H₂⁺ at a bond length of 2 in a spheroidal cavity: a short moment bootstrap, with its complete proof

An electron moves around two fixed nuclei on the z axis: A, of charge 1, at z = −1, and B, of charge 1, at z = 1. Its distances are a from A and b from B. A hard wall confines it to a + b ≤ 6. E is the ground-state energy. In atomic units, without the constant Coulomb energy between A and B,
  H = −∇²/2 + V, with V = −1/a − 1/b.
A large variational calculation gives a computed E, which guides the searches but is not used in the proofs. The task is to bound E from both sides without a basis set, by a proof that can be checked by hand.

Use the prolate spheroidal coordinates λ = (a + b)/2 and μ = (a − b)/2, and let p = λ² − μ², so that 1 ≤ λ ≤ 3, −1 ≤ μ ≤ 1 and V = −2λ/p. The lowest state is unique and has no nodes, so it is a function of λ and μ that is even in μ. With Δ = ∇²,
  |∇λ|² = (λ² − 1)/p, |∇μ|² = (1 − μ²)/p, ∇λ·∇μ = 0, Δλ = 2λ/p, Δμ = −2μ/p.

Let ψ be the lowest state, ⟨X⟩ the mean of X with weight |ψ|², and g = ∇ ln ψ. For any function f, ⟨f(H − E)⟩ = 0, which after integrating by parts reads
  ⟨f|g|²/2 + f(V − E) − Δf/4⟩ = 0.
For any vector field Y, integrating by parts gives
  ⟨Y·g + div Y/2⟩ = 0,
where div(h∇v) = ∇h·∇v + hΔv. Here Y and ∇f must stay bounded near the charges, have no jumps, and grow at most like a power, so that no boundary term is left. The bootstrap keeps a few of these identities, forgets that they come from a wave function, and allows any probability distribution of the configuration and of g that satisfies them. The bound is the lowest energy of any allowed distribution. An identity that this distribution already satisfies can't improve it alone. One that it violates may not either, if other distributions tie with it. To prove a bound, add the identities with multipliers, so that f and Y become sums. Completing the square in g gives
  ⟨f(V − E) − Δf/4 + div Y/2 − |Y|²/(2f)⟩ ≤ 0, provided that f ≥ 0.
So if the function in these brackets is nowhere negative with E₀ in place of E, then (E − E₀)⟨f⟩ ≥ 0, and E ≥ E₀. “Proved” means that this was verified rigorously for all configurations by Bernstein subdivision. Proved bounds are rounded outwards. Limits are for ε → 0⁺, and a vanishing probability can still add to a mean that is large there. The distributions are rounded, so they meet even the kept identities only to within about 3% of their terms.

Each round scans a list of 15 simple identities for single additions, taking each f with its matching Y. It also looks for groups, by adding all the identities up to some degree and, if they gain, dropping the least useful in turn. It sets aside additions that gain too little, are numerically doubtful, or would make more than 8 identities in all. Of the rest it keeps the one with the largest estimate of ln(old gap/new gap)/(n + 1), even if another has a better bound. Here n is the number of identities added, and the gap is to the computed E. Any other additions shown are picked afterwards, and only if their bounds are worse and don't nearly tie. The tests on the distributions also come afterwards, and play no part in the choice.

Start with (1) and (2):
  (1) f = 1: ⟨|g|²⟩/2 − 2⟨λ/p⟩ − E = 0.
  (2) Y = ∇λ: ⟨∇λ·g⟩ + ⟨λ/p⟩ = 0.
With f = 1 and Y = 2∇λ, E ≥ −2 is proved.
The allowed distribution with the lowest energy is about this one (computed), which no wave function has:
  probability 1 at λ = 3, μ = 1 (at the wall, on the axis, 2.0 from B), with g = −2∇λ
  probability 3.3ε at λ = 1 + ε, μ = 1 (at B), with g = −2∇λ

Round 1. Some of the candidate identities, tested on this distribution with E = −2:
  (3) f = λ: ⟨λ|g|²⟩/2 − ⟨λ/p⟩/2 − 2⟨λ²/p⟩ − E⟨λ⟩ = 0.
    Here the left side is 6.00 − 1.01 − 5.55 + 6.00 ≈ 5.44.
  (4) Y = λ∇λ: ⟨λ∇λ·g⟩ + 3⟨λ²/p⟩/2 − ⟨1/p⟩/2 = 0.
    Here the left side is −6.00 + 4.16 − 0.89 ≈ −2.73.
  (5) Y = μ∇μ: ⟨μ∇μ·g⟩ + ⟨1/p⟩/2 − 3⟨μ²/p⟩/2 = 0.
    Here the left side is 0 + 0.89 − 2.66 ≈ −1.77.
Adding identities to those kept so far would give (computed):
  (3) and (4): no gain (meaning under about 1% of what is left to gain)
  (4): no gain
  (5): E ≥ −1.14
Keep (5). The optimum is near f = 1 and Y = 1.35∇λ − 0.776μ∇μ.
The search goes on, and adds identities in one more round. A short proof is then sought for each round in turn, from the last back, and this is the latest round that gives one. The best bound proved along the way, by Bernstein subdivision, is E ≥ −1.111, with f = 1 − 0.036λ + 0.17μ² and Y = (1.246 + 0.24μ²)∇λ − 0.613μ∇μ.

For a short proof, settle for E₀ = −1.15. Try larger and larger scales for the multipliers, rounding them to whole numbers one at a time and optimizing the rest again. The shortest proof found has f = 8 and Y = 11∇λ − 6μ∇μ. Then
  Δf = 0
  div Y = −2(3 − 11λ − 9μ²)/p
  |Y|² = 121(λ² − 1)/p + 36μ²(1 − μ²)/p
  U = f(V − E₀) − Δf/4 + div Y/2 = 0.2(46p − 5(3 + 5λ − 9μ²))/p
No term of f is negative, so it remains to show that 2fU ≥ |Y|². Multiply by D = 5(λ² − μ²), which is positive:
  2DU = −30 − 50λ + 92λ² − 2μ²
  D|Y|² = −605 + 605λ² + 180μ² − 180μ⁴
  N = D(2fU − |Y|²) = 365 − 400λ + 131λ² − 196μ² + 180μ⁴
N/(Df²) is lowest near λ = 1.6, μ = 0.73, so try simple squares, including some that are small there, along with factors that can't be negative in any configuration, and choose among them by linear programming:
  N = 20(3 − 2λ)² + 41(1 − 2μ²)² + 2(8 − 5λ)² + 16(1 − μ²)² + λ²
In the final forms, every term is a product of squares and of factors that are nonnegative in the allowed ranges, so N ≥ 0 everywhere, and E ≥ −1.15.

For an upper bound, try ψ = P, with P equal to (3 − λ) times a polynomial. With the parameters optimized (computed), a constant polynomial gives −0.847. Add up to three more terms, one at a time, for as long as each closes at least 5% of the gap to the computed E and leaves the working short.
For the first of them, seven candidates are tried. The best, and a few of those that do clearly worse, would give:
  λ: −0.995
  μ⁴: −0.856
  μ²: −0.858
  λμ²: −0.848
Keep λ.
The other six are tried for the next term, and are listed in the same way:
  λ²μ²: −1.003
  λ²: −1.015
  μ⁴: −1.009
  λμ²: −1.006
Keep λ².
The other five are tried for the next term, and are listed in the same way:
  μ²: −1.033
  λ³: −1.015
  λμ²: −1.026
  μ⁴: −1.029
  λ²μ²: −1.020
Keep μ².

Take S = 0 and P = (3 − λ)(38 − 23λ + 4λ² + 5μ²). By the variational principle E ≤ ⟨WP² + |∇P|²/2⟩/⟨P²⟩, where ⟨X⟩ is now the mean of X over the allowed region. Here
  W = V + ΔS/2 − |∇S|²/2 = −2λ/p
  P² = 12996 − 24396λ + 19429λ² + 3420μ² − 8402λ³ − 4350λμ² + 2081λ⁴ + 2120λ²μ² + 225μ⁴ − 280λ⁵ − 470λ³μ² − 150λμ⁴ + 16λ⁶ + 40λ⁴μ² + 25λ²μ⁴
  |∇P|²/2 = (−0.5(11449 + 170μ² + 925μ⁴) + 10λ(749 + 5μ² + 30μ⁴) + 1.5λ²(1327 + 350μ² − 25μ⁴) − 350λ³(19 + μ²) + 2λ⁴(1831 + 30μ²) − 840λ⁵ + 72λ⁶)/p
The volume element is proportional to λ² − μ², with μ from 0 to 1 and λ from 1 to 3. Every integrand is then a polynomial.
With the exact means, ⟨P²⟩ = 5144/45 and ⟨WP² + |∇P|²/2⟩ ≈ −118.07, which proves E ≤ −1.032.

Together, −1.15 ≤ E ≤ −1.032, a window of 0.118.